Building the Kantorovich potential of four electrons on 11 sites of a Lieb lattice

A finite lattice model has four electrons, at most one per site. The sites are A (2,0), B (0,1), C (1,1), D (2,1), E (3,1), F (4,1), G (2,2), H (4,2), J (2,3), K (3,3), L (4,3):

      A
  B C D E F
      G   H
      J K L

The Coulomb pair energy 100/r is rounded to w = 100, 71, 50, 45, 35, 33, 32, 28, 25, 24, 22 at squared distances r² = 1, 2, 4, 5, 8, 9, 10, 13, 16, 17, 20. The mean occupations are ρ = A 0.3, B 0.1, C 0.1, D 0.3, E 0.4, F 0.8, G 0.2, H 0.7, J 0.2, K 0.3, L 0.6. A plan is a mixture of configurations (lists of occupied sites) with these means, and V is the least mean repulsion of any plan. No quantum state with these occupations has less.

The pair energies are
   B   C   D   E   F   G   H   J   K   L
A 45  71 100  71  45  50  35  33  32  28
B    100  50  33  25  45  24  35  28  22
C        100  50  33  71  32  45  35  28
D            100  50 100  45  50  45  35
E                100  71  71  45  50  45
F                     45 100  35  45  50
G                         50 100  71  45
H                             45  71 100
J                                100  50
K                                    100

Given any potential u on the sites, call a configuration's repulsion minus its sum of u its net energy. If c is the lowest of the 330 net energies, averaging gives V ≥ c + Σ u_i ρ_i. Start from the potential of ρ less the one unit of charge nearest the site (its own first), rounded: u = A 115, B 79, C 105, D 151, E 195, F 184, G 153, H 208, J 125, K 159, L 161. The lowest is BEHK, with c = 277 − 79 − 195 − 208 − 159 = −364, so V ≥ −364 + 668.9 = 304.9.

If every lowest configuration has at most k electrons in a set S, but ρ(S) > k, raising u on S by δ gains δ(ρ(S) − k), until a fuller configuration ties. Each step scans many sets for an S with a large gain. It lists the configurations that are lowest, then one that ties with them soonest and its present net energy. A site written twice counts double, and is raised by 2δ.
1. S = FHL has ρ = 2.1 but gets 1 from BEHK. DFJL has 2 there, at 270 − 151 − 184 − 125 − 161 = −351, so δ = 13. Now u = (115, 79, 105, 151, 195, 197, 153, 221, 125, 159, 174), c = −377, V ≥ 319.2.
2. S = CFH has ρ = 1.6 but gets 1 from BEHK, DFJL. DFHK has 2 there, at 356 − 151 − 197 − 221 − 159 = −372, so δ = 5. Now u = (115, 79, 110, 151, 195, 202, 153, 226, 125, 159, 174), c = −382, V ≥ 322.2.
3. S = EFGHJKL has ρ = 3.2 but gets 3 from BEHK, DFHK, DFJL. EFJL has 4 there, at 325 − 195 − 202 − 125 − 174 = −371, so δ = 11. Now u = (115, 79, 110, 151, 206, 213, 164, 237, 136, 170, 185), c = −415, V ≥ 324.4.
4. S = AEFH has ρ = 2.2 but gets at most 2 from BEHK, DFHK, DFJL, EFJL. AFHJ has 3 there, at 293 − 115 − 213 − 237 − 136 = −408, so δ = 7. Now u = (122, 79, 110, 151, 213, 220, 164, 244, 136, 170, 185), c = −429, V ≥ 325.8.
5. S = HL has ρ = 1.3 but gets 1 from AFHJ, BEHK, DFHK, EFJL. BEHL has 2 there, at 295 − 79 − 213 − 244 − 185 = −426, so δ = 3. Now u = (122, 79, 110, 151, 213, 220, 164, 247, 136, 170, 188), c = −432, V ≥ 326.7.
6. S = ADEFHL has ρ = 3.1 but gets at most 3 from AFHJ, BEHK, BEHL, CEHL, DFHK, EFJL. DFHL has 4 there, at 380 − 151 − 220 − 247 − 188 = −426, so δ = 6. Now u = (128, 79, 110, 157, 219, 226, 164, 253, 136, 170, 194), c = −450, V ≥ 327.3.
7. S = AEFGHKL has ρ = 3.3 but gets 3 from AFHJ, BEHL, CEHL, DFHK, DFHL, EFJL. AFGL has 4 there, at 263 − 128 − 226 − 164 − 194 = −449, so δ = 1. Now u = (129, 79, 110, 157, 220, 227, 165, 254, 136, 171, 195), c = −453, V ≥ 327.6.
8. S = EFGH has ρ = 2.1 but gets 2 from AFGL, AFHJ, AFHK, BEHL, CEHL, DFHK, DFHL, EFJL. EGHL has 3 there, at 382 − 220 − 165 − 254 − 195 = −452, so δ = 1. Now u = (129, 79, 110, 157, 221, 228, 166, 255, 136, 171, 195), c = −455, V ≥ 327.7.
9. S = BCEFFGH has ρ = 3.1 but gets 3 from AFGL, AFHJ, AFHK, BEHL, CEHL, DFHK, DFHL, EFJL, EGHL. EFGL has 4 there, at 356 − 221 − 228 − 166 − 195 = −454, so δ = 1. Now u = (129, 80, 111, 157, 222, 230, 167, 256, 136, 171, 195), c = −458, V ≥ 327.8.

The lowest configurations can now be mixed into ρ, and such a plan attains the bound:
probability | configuration | repulsion | sum of u
0.2 | DFHK | 50 + 45 + 45 + 100 + 45 + 71 = 356 | 814
0.1 | AFGL | 45 + 50 + 28 + 45 + 50 + 45 = 263 | 721
0.1 | AFHJ | 45 + 35 + 33 + 100 + 35 + 45 = 293 | 751
0.1 | AFHK | 45 + 35 + 32 + 100 + 45 + 71 = 328 | 786
0.1 | BEHL | 33 + 24 + 22 + 71 + 45 + 100 = 295 | 753
0.1 | CEHL | 50 + 32 + 28 + 71 + 45 + 100 = 326 | 784
0.1 | DFHL | 50 + 45 + 35 + 100 + 50 + 100 = 380 | 838
0.1 | EFGL | 100 + 71 + 45 + 45 + 50 + 45 = 356 | 814
0.1 | EFJL | 100 + 45 + 45 + 35 + 50 + 50 = 325 | 783
Hence V = 0.2·356 + 0.1·263 + 0.1·293 + 0.1·328 + 0.1·295 + 0.1·326 + 0.1·380 + 0.1·356 + 0.1·325 = 327.8, which is 98.67 below the mean field, Σ_{i<j} w_ij ρ_i ρ_j = 426.47. Relative to that 98.67, the gap was 23% initially, 5.7% after step 2, 1.1% after step 5, 0.20% after step 7 and 0.10% after step 8.

An error in the potential leaves the bound valid, at this price:
change | a lowest configuration | change in c | change in Σ u_i ρ_i | loss
u_F + 5 | AFGL | −5 | 4 | 1
u_F − 5 | BEHL | 0 | −4 | 4
u_L + 5 | AFGL | −5 | 3 | 2
u_L − 5 | AFHJ | 0 | −3 | 3
u_A + 5 | AFGL | −5 | 1.5 | 3.5
u_A − 5 | BEHL | 0 | −1.5 | 1.5
u_K + 5 | AFHK | −5 | 1.5 | 3.5
u_K − 5 | AFGL | 0 | −1.5 | 1.5